Free energy of a mixed-spin Heisenberg cluster of six sites

Quantum spins a, c of size 2 and b, d, e, f of size 1/2 have H = ΣJ S·S′ = a·b + a·e + a·f + b·c + c·d + c·f + 3 (a·c + b·f + d·e). With ħ and Boltzmann's constant 1, bound F = −T ln Z at T = 8.

Bounds are rounded outwards (lower ones down, upper ones up), and the gaps between them come from the printed numbers.

There are 5² × 2⁴ = 400 states. With X = S(S + 1) = 6 and 3/4, the means mₙ of Hⁿ over them are m₁ = 0, m₂ = ΣJ²XX′/3 = (6×(3/4)×6 + 9×6² + 2×9×(3/4)²)/3 = 963/8 and, with four triangles, abc, abf, acf and bcf, m₃ = (2/3)ΣΠ(JX) − ΣJ³XX′/6 = (2/3)(2×81 + 2×81/8) − (8235/8)/6 = −801/16. Exact integer traces give the next ones as 1096863/40, −1039401/32, 5045251341/640.

Adding angular momenta, b·(a + c) ≥ −5/2, 3 a·c ≥ −18, a·e ≥ −3/2, f·(a + c) ≥ −5/2, 3 b·f ≥ −9/4, c·d ≥ −3/2 and 3 d·e ≥ −9/4, so H ≥ −61/2. Parallel spins give the ceiling 39/2.

Z/400 is the mean over the spectrum of φ(x) = exp(−(1/8)x), whose derivatives alternate in sign. A Gauss, Radau or Lobatto rule replaces the spectrum by a few weighted nodes with the same first K moments. It fixes none, one or both of those two ends as nodes, and the others are the roots of an orthogonal polynomial. By Hermite's remainder it overestimates Z if it has a node at −61/2, and otherwise underestimates it.
K = 2: Radau gives (963/8405) φ(−61/2) + 0.8854 φ(963/244) ≈ 5.1860 + 0.5406, so F ≥ −61.893.
   Radau gives (338/445) φ(−321/52) + (107/445) φ(39/2) ≈ 1.64314 + 0.02101, so F ≤ −52.006.
K = 3: Lobatto gives 0.048898 φ(−61/2) + 0.7687 φ(−2.686) + 0.1824 φ(39/2) ≈ 2.2133 + 1.0754 + 0.0159, so F ≥ −57.495.
   Gauss, from the roots of 856x² + 356x − 103041, gives 0.490525 φ(−11.1815) + 0.5095 φ(10.77) ≈ 1.9846 + 0.1326, so F ≤ −53.932.
K = 4: Radau, from the roots of x² − 3.6876x − 104.18, gives 0.01726 φ(−61/2) + 0.5533 φ(−8.528) + 0.4294 φ(12.22) ≈ 0.781 + 1.607 + 0.093, so F ≥ −55.202.
   Radau, from the roots of x² + 8.220x − 72.20, gives 0.359497 φ(−13.5489) + 0.5376 φ(5.329) + 0.1029 φ(39/2) ≈ 1.9553 + 0.2762 + 0.0090, so F ≤ −54.385.
K = 5: Lobatto, from the roots of x² + 4.3297x − 82.647, gives 0.0073948 φ(−61/2) + 0.425230 φ(−11.5101) + 0.48247 φ(7.1804) + 0.084905 φ(39/2) ≈ 0.33471 + 1.79255 + 0.19664 + 0.00742, so F ≥ −54.704.
   Gauss, from the roots of x³ + 1.1658x² − 227.32x − 90.266, gives 0.25164 φ(−15.477) + 0.4709 φ(−0.3966) + 0.2775 φ(14.71) ≈ 1.7417 + 0.4948 + 0.0441, so F ≤ −54.527.
K = 6: Radau, from the roots of x³ − 3.71619x² − 209.314x + 418.335, gives 0.0031591 φ(−61/2) + 0.318369 φ(−13.7374) + 0.44655 φ(1.9663) + 0.23192 φ(15.49) ≈ 0.1430 + 1.7729 + 0.3492 + 0.0335, so F ≥ −54.591.
   Radau, from the roots of x³ + 11.226x² − 144.62x − 816.60, gives 0.17585 φ(−16.921) + 0.40687 φ(−4.6605) + 0.35705 φ(10.355) + 0.06023 φ(39/2) ≈ 1.4579 + 0.7285 + 0.0979 + 0.0053, so F ≤ −54.558.

Twenty traces took 0.04 s. Gaps are relative to −T ln 400 − F, which is 6.63 at the last row's midpoint.
K | F ≥ | F ≤ | gap
6 | −54.591 | −54.558 | 0.50%
7 | −54.5695 | −54.5644 | 0.077%
8 | −54.56649 | −54.56570 | 0.012%
9 | −54.565962 | −54.565863 | 0.0015%
10 | −54.565903 | −54.565889 | 0.00021%
11 | −54.5658939 | −54.5658925 | 2.1×10⁻⁵%
For the lower bound at K = 6, the bond-by-bond floor −63/2 gives −54.593, and the floor −23.51 from a certified diagonalization gives −54.578.

The susceptibility has χT = tr M²e^(−H/T)/Z, with M = ΣSᶻ. The same rules bound that trace, on the spectrum weighted by M², and it is divided by the opposite bound on Z. The mean of M² over all states is ΣX/3 = 5, that of M²H is (2/9)ΣJXX′ = 123/4, and higher powers of H give 2615/4, 582363/80, 12491489/80, 669123979/320. With K = 12:
T | F ≥ | F ≤ | χT ≥ | χT ≤
32 | −193.596 | −193.595 | 4.081 | 4.082
16 | −99.505 | −99.504 | 3.301 | 3.302
8 | −54.566 | −54.565 | 2.245 | 2.246
4 | −34.500 | −34.498 | 1.340 | 1.341
2 | −26.50 | −26.42 | 0.68 | 0.76